Magnetization steps of spins 1/2 on a hexagonal trapezohedron

All 14 sites have spin s = 1/2. H = Σ J Sᵢ·Sⱼ over 24 bonds:
J = 4 on 1–13, 2–14, 3–13, 4–14, 5–13, 6–14, 7–13, 8–14, 9–13, 10–14, 11–13, 12–14
J = 3 on 1–2, 1–12, 2–3, 3–4, 4–5, 5–6, 6–7, 7–8, 8–9, 9–10, 10–11, 11–12
Bound the lowest energy E(S) of each total spin. With M the total Sᶻ, which M are provably the ground state's in H − hM?

Bounds on E(S) are rounded outwards (lower ones down, upper ones up), and the largest ε is rounded up. Gaps, steps and percentages come from the printed numbers.

The polarized state has E(7) = 12×0.75 + 12×1 = 21. A magnon Σ uᵢS⁻ᵢ lowers this by ε if εuᵢ = Σⱼ J sⱼ(uᵢ − uⱼ). Here Σⱼ J sⱼ is 5 on {1…12} and 12 on {13,14}, which leads to ε(ε − 7/2)²(ε − 5)²(ε − 13/2)²(ε − 14)(ε² − 10ε + 73/4)²(ε² − 20ε + 72) = 0. The largest ε is the top root of ε² − 20ε + 72, just under 15.2916. Magnons are bosons whose hard cores and SᶻSᶻ repulsion (J > 0) only raise the energy, so E(7 − k) ≥ 21 − 15.2916k, and ε is the saturation field.

For S = 5, split H − (46/3)M into solvable pieces and their symmetry images, whose minima add up to a lower bound. S(A) sums the spins on the sites A, and a ⊗ b → c gives the sizes of two spins and of their sum. M′ is a piece's own M:
  3 S₁·S₂ − 3M′ is least at 1/2 ⊗ 1/2 → 0: 3×(−3/4) − 3×0 = −9/4 [12 images]
  (4/9) S₁₃·S(1,3,5) − (8/9)M′ is least at 1/2 ⊗ 3/2 → 1: (4/9)×(−5/4) − (8/9)×1 = −13/9 [12 images]
  (4/3) S₁₃·S(1,3,7,9) − (10/3)M′ is least at 1/2 ⊗ 2 → 3/2: (4/3)×(−3/2) − (10/3)×(3/2) = −7 [6 images]
Bonds in several pieces get their full J: 2×4/3 + 3×4/9 = 4 on 1–13 (and bonds equivalent by symmetry). The pieces' fields total 2×10/3 + 2×3 + 3×8/9 = 46/3 on 1…12; 3×10/3 + 6×8/9 = 46/3 on 13, 14. The sum is −12×9/4 − 12×13/9 − 6×7 = −259/3, so at M = S, E(S) ≥ −259/3 + (46/3)S.

A moment bound minimizes ⟨H⟩ requiring only ⟨O†O⟩ ≥ 0 for spin polynomials O of a given degree (at degree 3, scalars and vectors on connected sites), and that S² acts as S(S+1) in the moments used. From degree 2 it also uses two facts about a sector's lowest state: ⟨[H, Sᵢ·Sⱼ×Sₖ]⟩ = 0, and ⟨[O, [H, O]]⟩ ≥ 0 for O = Σ c Sᵢ·Sⱼ. At S = 5 the sizes are 9 (<0.1 s), 168 (0.3 s) and 724 (1 s) moments. Certified bounds on E(S), with the pieces retuned for each S:
S | multiplets | magnons ≥ | pieces ≥ | degree 1 ≥ | degree 2 ≥ | degree 3 ≥ | trial ≤
6 | 13 | 5.708 | 5.666 | −35.157 | 5.708 | 5.708 | 5.709
5 | 77 | −9.584 | −9.667 | −43.325 | −8.428 | −8.406 | −8.404
4 | 273 | −24.875 | −20.000 | −49.982 | −15.330 | −15.141 | −15.095
3 | 637 | −40.167 | −25.858 | −55.231 | −21.152 | −20.896 | −20.755
2 | 1001 | −55.458 | −31.000 | −59.130 | −25.662 | −25.408 | −25.245
1 | 1001 | −70.750 | −32.500 | −61.713 | −28.661 | −28.469 | −28.348
0 | 429 | −86.042 | −32.500 | −63.001 | −30.039 | −29.934 | −29.912

Relative to the spectrum's width, about 21 + 29.912 = 50.912, the worst gaps to the trial energies are 110% for magnons (at S = 0), 11% for pieces (at S = 2), 80% for degree 1 (at S = 6), 0.82% for degree 2 (at S = 2) and 0.32% for degree 3 (at S = 2).

M = S is lowest wherever its trial energy − hS is below the lower bound − hS′ of every other spin S′. That proves these steps below saturation:
  M = 0 between h = 0 and −28.469 + 29.912 = 1.443
  M = 1 between h = −28.348 + 29.934 = 1.586 and −25.408 + 28.348 = 2.94
  M = 2 between h = −25.245 + 28.469 = 3.224 and −20.896 + 25.245 = 4.349
  M = 3 between h = −20.755 + 25.408 = 4.653 and −15.141 + 20.755 = 5.614
  M = 4 between h = −15.095 + 20.896 = 5.801 and −8.406 + 15.095 = 6.689
  M = 5 between h = −8.404 + 15.141 = 6.737 and 5.708 + 8.404 = 14.112
  M = 6 between h = 5.709 + 8.406 = 14.115 and 21 − 5.709 = 15.291
The widest of these, at 5/7 of the full M, spans 48% of the saturation field. The graph is bipartite, so Lieb–Mattis gives S = 0 at h = 0 without any numerics.